Effective mass along ∇x from the ground state's density, in a hexagonal lattice with space group P6

In the infinite continuum, H = −∇² + (∇²√ρ)/√ρ has ground state √ρ, where

ρ = 1 + 0.06 C₁ + 0.25 C₂ + 0.2 C₃ + 0.2 C₄
C₁ = cos x + cos y + cos(x − y)
C₂ = cos z
C₃ = [cos x + cos y + cos(x − y)] sin z
C₄ = cos(3x − y) + cos(2x − 3y) + cos(x + 2y)

The coordinates are the phases of the reciprocal basis vectors, in which ∇² = ∂x² + ∂x∂y + ∂y² + 1.5∂z². For small k along ∇x the lowest band is φ|k|². Bound φ = m/m*, which is also a mean-field condensate's superfluid fraction at this density.

Bounds and percentage ranges are rounded outwards (lower limits down, upper ones up). Percentages come from the printed numbers.

For periodic u, the state √ρ exp(iκ(x + u)) has energy κ²J, where J = ⟨ρ|∇(x + u)|²⟩ is a mean over the cell. The best u is exact to order κ², so φ = min J. Subdividing the cell proves 0.21 ≤ ρ ≤ 2.44, so φ ≥ 0.21. By Cauchy–Schwarz, any conserved current also gives a lower bound. A uniform one gives φ ≥ 1/⟨1/ρ⟩ ≥ 0.86. At fixed x, ρ averages to 1 + 0.06 cos x, so the best u(x) gives the harmonic mean of that, φ ≤ 0.999.

Any u has a residual r = ∇·ρ∇(x + u), and correcting it would lower J by exactly ⟨r (−∇·ρ∇)⁻¹ r⟩. Replacing ρ there by its extremes puts the minimum between J − R/0.21 and J − R/2.44, where R = ⟨r (−∇²)⁻¹ r⟩. These 40 waves are needed, with −∇²f = tf:

wave | t | mean square
f₁ = sin x | 1 | 1/2
f₂ = sin(x − y) | 1 | 1/2
f₃ = sin y | 1 | 1/2
f₄ = sin x sin z | 2.5 | 1/4
f₅ = sin(x − y) sin z | 2.5 | 1/4
f₆ = sin y sin z | 2.5 | 1/4
f₇ = sin(3x − y) | 7 | 1/2
f₈ = sin(2x − 3y) | 7 | 1/2
f₉ = sin(x + 2y) | 7 | 1/2
f₁₀ = sin(2x − y) | 3 | 1/2
f₁₁ = sin(x + y) | 3 | 1/2
f₁₂ = sin 2x | 4 | 1/2
f₁₃ = sin 2y | 4 | 1/2
f₁₄ = sin(2x − y) sin z | 4.5 | 1/4
f₁₅ = sin(x + y) sin z | 4.5 | 1/4
f₁₆ = sin 2x sin z | 5.5 | 1/4
f₁₇ = sin 2y sin z | 5.5 | 1/4
f₁₈ = sin(3x − 2y) | 7 | 1/2
f₁₉ = sin(2x + y) | 7 | 1/2
f₂₀ = sin(3x − y) cos z | 8.5 | 1/4
f₂₁ = sin(3x − 2y) sin z | 8.5 | 1/4
f₂₂ = sin(2x + y) sin z | 8.5 | 1/4
f₂₃ = sin(x + 2y) cos z | 8.5 | 1/4
f₂₄ = sin 3x | 9 | 1/2
f₂₅ = sin 3y | 9 | 1/2
f₂₆ = sin 3x sin z | 10.5 | 1/4
f₂₇ = sin 3y sin z | 10.5 | 1/4
f₂₈ = sin(4x − 2y) | 12 | 1/2
f₂₉ = sin(2x + 2y) | 12 | 1/2
f₃₀ = sin(4x − y) | 13 | 1/2
f₃₁ = sin(x + 3y) | 13 | 1/2
f₃₂ = sin(4x − 2y) sin z | 13.5 | 1/4
f₃₃ = sin(2x + 2y) sin z | 13.5 | 1/4
f₃₄ = sin(4x − y) sin z | 14.5 | 1/4
f₃₅ = sin(x + 3y) sin z | 14.5 | 1/4
f₃₆ = sin(5x − 4y) | 21 | 1/2
f₃₇ = sin(4x + y) | 21 | 1/2
f₃₈ = sin(x − 5y) | 21 | 1/2
f₃₉ = sin(6x − 2y) | 28 | 1/2
f₄₀ = sin(2x + 4y) | 28 | 1/2

∇x·∇C₁ = −f₁ − 0.5 f₂ − 0.5 f₃, ∇x·∇C₂ = 0, ∇x·∇C₃ = −f₄ − 0.5 f₅ − 0.5 f₆ and ∇x·∇C₄ = −2.5 f₇ − 0.5 f₈ − 2 f₉. So u = 0 has r = −0.06 f₁ − 0.03 f₂ − 0.03 f₃ − 0.2 f₄ − 0.1 f₅ − 0.1 f₆ − 0.5 f₇ − 0.1 f₈ − 0.4 f₉ and R = 0.06²×(1/2)/1 + 0.03²×(1/2)/1 + 0.03²×(1/2)/1 + 0.2²×(1/4)/2.5 + 0.1²×(1/4)/2.5 + 0.1²×(1/4)/2.5 + 0.5²×(1/2)/7 + 0.1²×(1/2)/7 + 0.4²×(1/2)/7 ≈ 0.03870, giving 0.815 ≤ φ ≤ 0.985, which gains nothing from below. Next vary u in f₇ and f₉.

−∇·(C₁∇f₇) = (9/4) f₁₀ + (5/2) f₁₂ + (13/4) f₁₈ + (15/4) f₂₄ + (9/2) f₂₈ + (19/4) f₃₀
−∇·(C₂∇f₇) = 7 f₂₀
−∇·(C₃∇f₇) = (9/4) f₁₄ + (5/2) f₁₆ + (13/4) f₂₁ + (15/4) f₂₆ + (9/2) f₃₂ + (19/4) f₃₄
−∇·(C₄∇f₇) = (7/4) f₈ + (7/4) f₉ + (21/4) f₃₆ + (21/4) f₃₇ + 7 f₃₉
−∇·(C₁∇f₉) = (9/4) f₁₁ + (5/2) f₁₃ + (13/4) f₁₉ + (15/4) f₂₅ + (9/2) f₂₉ + (19/4) f₃₁
−∇·(C₂∇f₉) = 7 f₂₃
−∇·(C₃∇f₉) = (9/4) f₁₅ + (5/2) f₁₇ + (13/4) f₂₂ + (15/4) f₂₇ + (9/2) f₃₃ + (19/4) f₃₅
−∇·(C₄∇f₉) = (7/4) f₇ − (7/4) f₈ + (21/4) f₃₇ − (21/4) f₃₈ + 7 f₄₀

With coefficients c₇ and c₉, J = 1 + 0.5 c₇ + 0.4 c₉ + 3.5 c₇² + 0.35 c₇c₉ + 3.5 c₉². Near its minimum, u = −0.069 f₇ − 0.054 f₉ has J ≈ 0.9721 and
r = −0.06 f₁ − 0.03 f₂ − 0.03 f₃ − 0.2 f₄ − 0.1 f₅ − 0.1 f₆ + 0.0019 f₇ − 0.09475 f₈ + 0.00215 f₉ + 0.009315 f₁₀ + 0.00729 f₁₁ + 0.01035 f₁₂ + 0.0081 f₁₃ + 0.03105 f₁₄ + 0.0243 f₁₅ + 0.0345 f₁₆ + 0.027 f₁₇ + 0.013455 f₁₈ + 0.01053 f₁₉ + 0.12075 f₂₀ + 0.04485 f₂₁ + 0.0351 f₂₂ + 0.0945 f₂₃ + 0.015525 f₂₄ + 0.01215 f₂₅ + 0.05175 f₂₆ + 0.0405 f₂₇ + 0.01863 f₂₈ + 0.01458 f₂₉ + 0.019665 f₃₀ + 0.01539 f₃₁ + 0.0621 f₃₂ + 0.0486 f₃₃ + 0.06555 f₃₄ + 0.0513 f₃₅ + 0.07245 f₃₆ + 0.12915 f₃₇ − 0.0567 f₃₈ + 0.0966 f₃₉ + 0.0756 f₄₀.
Then R ≈ 0.01164 (its largest parts being 34% from f₄, 15% from f₁ and 8.6% from f₅), so 0.916 ≤ φ ≤ 0.968. The best u has the symmetry of ∇x·∇ρ, and all such waves up to a cutoff give:

symmetrized waves in u | J ≤ | φ ≥ | φ ≤ | width/(1 − φ) | time
39 with t ≤ 7 | 0.963 | 0.949 | 0.962 | 32% | 2 ms
93 with t ≤ 13 | 0.9610 | 0.9533 | 0.9604 | 18% | 2 ms
222 with t ≤ 22.5 | 0.9596 | 0.9580 | 0.9595 | 3.7% | 4 ms

So 1.0422 ≤ m*/m ≤ 1.0439. The table's percentages take 1 − φ as 0.0405. Second order in ρ − 1 gives 1 − 0.03870, which is provably too high, by 4.4% to 7.9% of 1 − φ. Along ∇z, φ lies in [0.9486, 0.9487], so that direction is heavier.

Changing the modulation gives:

ρ | second order | certified φ
1 + 0.03 C₁ + 0.125 C₂ + 0.1 C₃ + 0.1 C₄ | 0.9903 | [0.9903, 0.9904]
1 − 0.03 C₁ − 0.125 C₂ − 0.1 C₃ − 0.1 C₄ | 0.9903 | [0.9896, 0.9898]
1 + 0.25 C₂ + 0.2 C₃ + 0.2 C₄ | 0.9640 | [0.9617, 0.9627]
1 + 0.06 C₁ + 0.2 C₃ + 0.2 C₄ | 0.9613 | [0.9596, 0.9605]
1 + 0.06 C₁ + 0.25 C₂ + 0.2 C₄ | 0.9673 | [0.9662, 0.9668]
1 + 0.06 C₁ + 0.25 C₂ + 0.2 C₃ | 0.9913 | [0.9913, 0.9914]